An electron in a hexagonal nanocrystal with 13 facets

In nm, the crystal is cut out by z ≥ −3, x ≤ 3 and x + 2z ≤ 8, with their images under rotations by 60° about z. Bound the lowest eigenvalue λ of the continuum −∇² with hard walls, and the confinement energy 38.1λ/m meV for an effective mass of m = 0.2 electron masses.

Bounds are rounded outwards (lower ones down, upper ones up). Gaps, percentages and energies in meV come from the printed bounds.

facet | copies | corners | area | distance from (0, 0, 1/2) | copies×area/distance
z = −3 | 1 | (−3, −√3, −3), (0, −2√3, −3), (3, −√3, −3), (3, √3, −3), (0, 2√3, −3), (−3, √3, −3) | 18√3 | 7/2 | 36√3/7
x = 3 | 6 | (3, −√3, −3), (3, √3, −3), (3, √3, 5/2), (3, −√3, 5/2) | 11√3 | 3 | 22√3
x + 2z = 8 | 6 | (3, −√3, 5/2), (3, √3, 5/2), (0, 0, 4) | 3√15/2 | 7√5/5 | 45√3/7

The volume is 21√3 + 66√3 + 21√3 = 108√3, and a ball of that volume has a lower level (Faber–Krahn), so λ ≥ 0.7840. A trial state that is constant on scaled copies of the surface gives λ ≤ π²Σ(area/distance)/(3×volume) ≈ π²×58.147/(3×187.06), at most 1.023.

The section at height z has the area S = 18√3 for −3 ≤ z ≤ 5/2 and 128√3 − 64√3 z + 8√3 z² for 5/2 ≤ z ≤ 4. By Faber–Krahn in the plane it costs at least V = (2.4048255…)²π/S, so the lowest level of −f″ + Vf is a lower bound. With each slab's least V, integrate −f″ + Vf = 0.8f downwards from f(4) = 0:

down to z | largest S | V ≥ | −f′/f
3.6 | 2.217 | 8.19 | 3.42
3.2 | 8.868 | 2.04 | 1.70
2.8 | 19.95 | 0.910 | 1.04
2.4 | 31.18 | 0.582 | 0.670
2 | 31.18 | 0.582 | 0.458
1.6 | 31.18 | 0.582 | 0.312
1.2 | 31.18 | 0.582 | 0.198
0.8 | 31.18 | 0.582 | 0.102
0.4 | 31.18 | 0.582 | 0.013
0 | 31.18 | 0.582 | −0.075
−0.4 | 31.18 | 0.582 | −0.168
−0.8 | 31.18 | 0.582 | −0.275
−1.2 | 31.18 | 0.582 | −0.408
−1.6 | 31.18 | 0.582 | −0.595
−2 | 31.18 | 0.582 | −0.900
−2.4 | 31.18 | 0.582 | −1.55
−2.8 | 31.18 | 0.582 | −4.42
−3 | 31.18 | 0.582 | −40

With no node, λ ≥ 0.8. Among states even under x → −x and y → −y, Liu's Crouzeix–Raviart bound (11091 faces) puts the first two levels above 0.785 and 1.38. Given the second, Lehmann–Goerisch turns each Ritz upper bound into a lower one, here with polynomials on 46 tetrahedra:

degree | functions | lower | upper | gap/upper | time
2 | 62 | 0.814 | 0.874 | 6.9% | 20 ms
3 | 208 | 0.8483 | 0.8507 | 0.28% | 30 ms
4 | 492 | 0.84959 | 0.84994 | 0.041% | 70 ms
6 | 1658 | 0.849797 | 0.849844 | 0.0055% | 0.3 s

With 0.849797 ≤ λ ≤ 0.849844, the energy is 161.886 to 161.896 meV, of which Faber–Krahn proves 92% and the slices 94%. The lowest level that is odd under x → −x lies in [1.7762, 1.7797], by the same method, so it is 176.47 to 177.15 meV higher.